Handy–Bessis bounds for the double well x¹⁰ + x⁶ − 0.25x²

A particle on the whole line has H = ½p² + V, with V = x¹⁰ + x⁶ − 0.25x² and ħ = m = 1. V has local minima of −0.0464 at x ≈ ±0.522; a local maximum of 0 at x = 0. Bound the lowest level, E₀.

Bounds, including derived ones, are rounded outwards (lower ones down, upper ones up). Widths come from the printed numbers.

The lowest state has no node, so μₜ = ∫xᵗψ dx are the moments of a positive measure. For a test function h, (H − E)h = R with
  R = −0.5h″ + (x¹⁰ + x⁶ − 0.25x² − E)h.
At E = E₀, ∫Rψ dx = 0. Taking h = xᵗ for even t gives
  μₜ₊₁₀ + μₜ₊₆ − 0.25μₜ₊₂ − Eμₜ − 0.5t(t − 1)μₜ₋₂ = 0
With μ₀ = 1, in terms of E, μ₂, μ₄, μ₆ and μ₈,
  μ₁₀ = E + 0.25μ₂ − μ₆
  μ₁₂ = 1 + Eμ₂ + 0.25μ₄ − μ₈
  μ₁₄ = −E + 5.75μ₂ + Eμ₄ + 1.25μ₆
  μ₁₆ = −1 − Eμ₂ + 14.75μ₄ + Eμ₆ + 1.25μ₈
  μ₁₈ = (20E − 91μ₂ − 16Eμ₄ + 424μ₆ + 16Eμ₈)/16

Their Hankel matrix must be positive. For instance,
  μ₆μ₁₀ − μ₈² = Eμ₆ + 0.25μ₂μ₆ − μ₆² − μ₈² ≥ 0
  μ₈μ₁₂ − μ₁₀² = (−16E² − 8Eμ₂ + 32Eμ₆ + 16μ₈ − μ₂² + 8μ₂μ₆ + 16Eμ₂μ₈ + 4μ₄μ₈ − 16μ₆² − 16μ₈²)/16 ≥ 0
Where that fails, some h has R > 0, which the integral above forbids at E₀. At E = 0.4,
  h = x⁴ − 6x² + 10
  h″ = 12x² − 12
  R = x¹⁴ − 6x¹² + 11x¹⁰ − 6x⁸ + 9.75x⁶ + 1.1x⁴ − 6.1x² + 2
R is positive, with minimum 0.28 at x ≈ ±0.663. As h > 0 too, the local energy E + R/h exceeds E, and E₀ > 0.4 (Barta).
At E = 1.1,
  h = x⁶ − 10x⁴ + 36x² − 34
  h″ = 30x⁴ − 120x² + 72
  R = x¹⁶ − 10x¹⁴ + 37x¹² − 44x¹⁰ + 35.75x⁸ − 32.6x⁶ − 13x⁴ + 28.9x² + 1.4
R is positive, with minimum 1.4 at x = 0. Here h changes sign at x ≈ ±1.20. Kept only where h < 0, so that hR < 0, the test function is a trial state of energy below E, so E₀ < 1.1.
The table has the best bounds found as more moments are used, each with an exactly checked h. Diagonalization guides the search for E. The interval's width is relative to the first excitation energy, E₁ − E₀ ≈ 2.29.

moments up to | largest parity block | E₀ | width | seconds
x¹⁰ | 3 | ≥ −0.1 | — | 0.02
x¹² | 4 | ≥ −0.1 | — | 0.02
x¹⁴ | 4 | ≥ 0.51 | — | 0.03
x¹⁶ | 5 | [0.721, 1.00] | 0.12 | 0.04
x²⁰ | 6 | [0.724, 0.778] | 0.024 | 0.05
x²⁴ | 7 | [0.7666, 0.778] | 0.0050 | 0.06
x²⁸ | 8 | [0.7668, 0.76900] | 9.6×10⁻⁴ | 0.07
x³² | 9 | [0.76852, 0.76887] | 1.5×10⁻⁴ | 0.09
x⁴⁰ | 11 | [0.7685935, 0.768604] | 4.6×10⁻⁶ | 0.1

Any positive factor may multiply both the measure and the test function, which changes the recursion. With moments up to x¹⁶, and factors scaled to the diagonalized state's size:

factor | E₀ | width
exp(−0.5x²) | [0.67, 1.04] | 0.16
exp(−x²) | [0.56, 0.88] | 0.14
exp(−3x²) | [0.70, 1.11] | 0.18
exp(−0.5x⁴) | [0.55, 0.84] | 0.13
exp(−x⁴) | [0.59, 0.85] | 0.11
exp(−3x⁴) | ≤ 1.3 | —

With the factor exp(−x⁴),
  R = −0.5h″ + 4x³h′ + (x¹⁰ − 7x⁶ + 5.75x² − E)h
  μₜ₊₁₀ − 7μₜ₊₆ + 0.25(16t + 23)μₜ₊₂ − Eμₜ − 0.5t(t − 1)μₜ₋₂ = 0
At E = 0.73,
  h = x⁸ − 3x⁶ + 6x⁴ − 4.47x² + 6.1
  h′ = 8x⁷ − 18x⁵ + 24x³ − 8.94x
  h″ = 56x⁶ − 90x⁴ + 72x² − 8.94
  R = x¹⁸ − 3x¹⁶ − x¹⁴ + 16.53x¹² + 1.85x¹⁰ − 58.69x⁸ + 61.99x⁶ − 20.8425x⁴ + 2.3381x² + 0.017
R is positive, with minimum 0.017 at x = 0. Also h > 0, so E₀ > 0.73.
At E = 0.776,
  h = x¹⁰ − 4.3x⁸ + 8.3x⁶ − 13.4x⁴ + 10.03x² − 13.04
  h′ = 10x⁹ − 34.4x⁷ + 49.8x⁵ − 53.6x³ + 20.06x
  h″ = 90x⁸ − 240.8x⁶ + 249x⁴ − 160.8x² + 20.06
  R = x²⁰ − 4.3x¹⁸ + 1.3x¹⁶ + 16.7x¹⁴ − 2.32x¹² − 82.341x¹⁰ + 135.0518x⁸ − 86.2108x⁶ + 23.8109x⁴ − 2.36328x² + 0.08904
R is positive, with minimum 0.013 at x ≈ ±0.277. Here h changes sign at x ≈ ±1.67, so E₀ < 0.776.

moments up to | E₀ with this factor | width | seconds
x¹⁰ | ≥ −12.6 | — | 0.03
x¹² | [−1.6, 1.8] | 1.5 | 0.03
x¹⁴ | [0.59, 1.8] | 0.53 | 0.03
x¹⁶ | [0.59, 0.85] | 0.11 | 0.03
x²⁰ | [0.740, 0.774] | 0.015 | 0.04
x²⁴ | [0.7664, 0.7693] | 0.0013 | 0.05
x²⁸ | [0.76850, 0.768644] | 6.3×10⁻⁵ | 0.06
x³² | [0.768581, 0.7685975] | 7.2×10⁻⁶ | 0.08
x⁴⁰ | [0.76859623, 0.76859629] | 2.6×10⁻⁸ | 0.1

Perturbation theory about the oscillator 18x², whose lowest state is exp(−3x²), multiplies that state by 1 + h₁ + h₂ + …, with
  h₁ = (69505x² − 1150x⁴ − 1840x⁶ − 720x⁸ − 768x¹⁰)/46080
Its partial sums, of the terms as rounded, compare with the best bounds on E₀ as follows.

order | energy term | sum | (sum − nearer bound)/(E₁ − E₀)
0 and 1 | 13747/9216 ≈ 1.4916 | 1.4916 | 0.32
2 | ≈ −0.3637 | 1.1279 | 0.16
3 | ≈ −0.1658 | 0.9621 | 0.084
4 | ≈ −0.0889 | 0.8732 | 0.046
5 | ≈ −0.0466 | 0.8266 | 0.025
6 | ≈ −0.1018 | 0.7248 | −0.019

Let E* be the lowest level for odd states. With test functions x exp(−x⁴) h,
  R = −0.5h″ + (4x³ − x⁻¹)h′ + (x¹⁰ − 7x⁶ + 9.75x² − E)h
  μₜ₊₁₀ − 7μₜ₊₆ + 0.25(16t + 39)μₜ₊₂ − Eμₜ − 0.5t(t + 1)μₜ₋₂ = 0
  μ₁₀ = E − 9.75μ₂ + 7μ₆
  μ₁₂ = 3 + Eμ₂ − 17.75μ₄ + 7μ₈
  μ₁₄ = 7E − 58.25μ₂ + Eμ₄ + 23.25μ₆
At E = 2.9,
  h = x⁸ − 5x⁶ + 12x⁴ − 11.5x² + 11.7
  h′ = 8x⁷ − 30x⁵ + 48x³ − 23x
  h″ = 56x⁶ − 150x⁴ + 144x² − 23
  R = x¹⁸ − 5x¹⁶ + 5x¹⁴ + 23.5x¹² − 30.55x¹⁰ − 91.15x⁸ + 205.6x⁶ − 133.925x⁴ + 27.425x² + 0.57
R is positive, with minimum 0.16 at x ≈ ±0.748. Also h > 0, so E* > 2.9.
At E = 3.24,
  h = x⁶ − 4x⁴ + 4.7x² − 5.6
  h′ = 6x⁵ − 16x³ + 9.4x
  h″ = 30x⁴ − 48x² + 9.4
  R = x¹⁶ − 4x¹⁴ − 2.3x¹² + 22.4x¹⁰ + 0.85x⁸ − 67.04x⁶ + 75.385x⁴ − 29.828x² + 4.044
R is positive, with minimum 0.088 at x ≈ ±0.591. Here h changes sign at x ≈ ±1.75, so E* < 3.24.
Moments up to x⁴⁰ put E* in [3.06088484, 3.06088503], and E* − E₀ in [2.29228855, 2.29228880].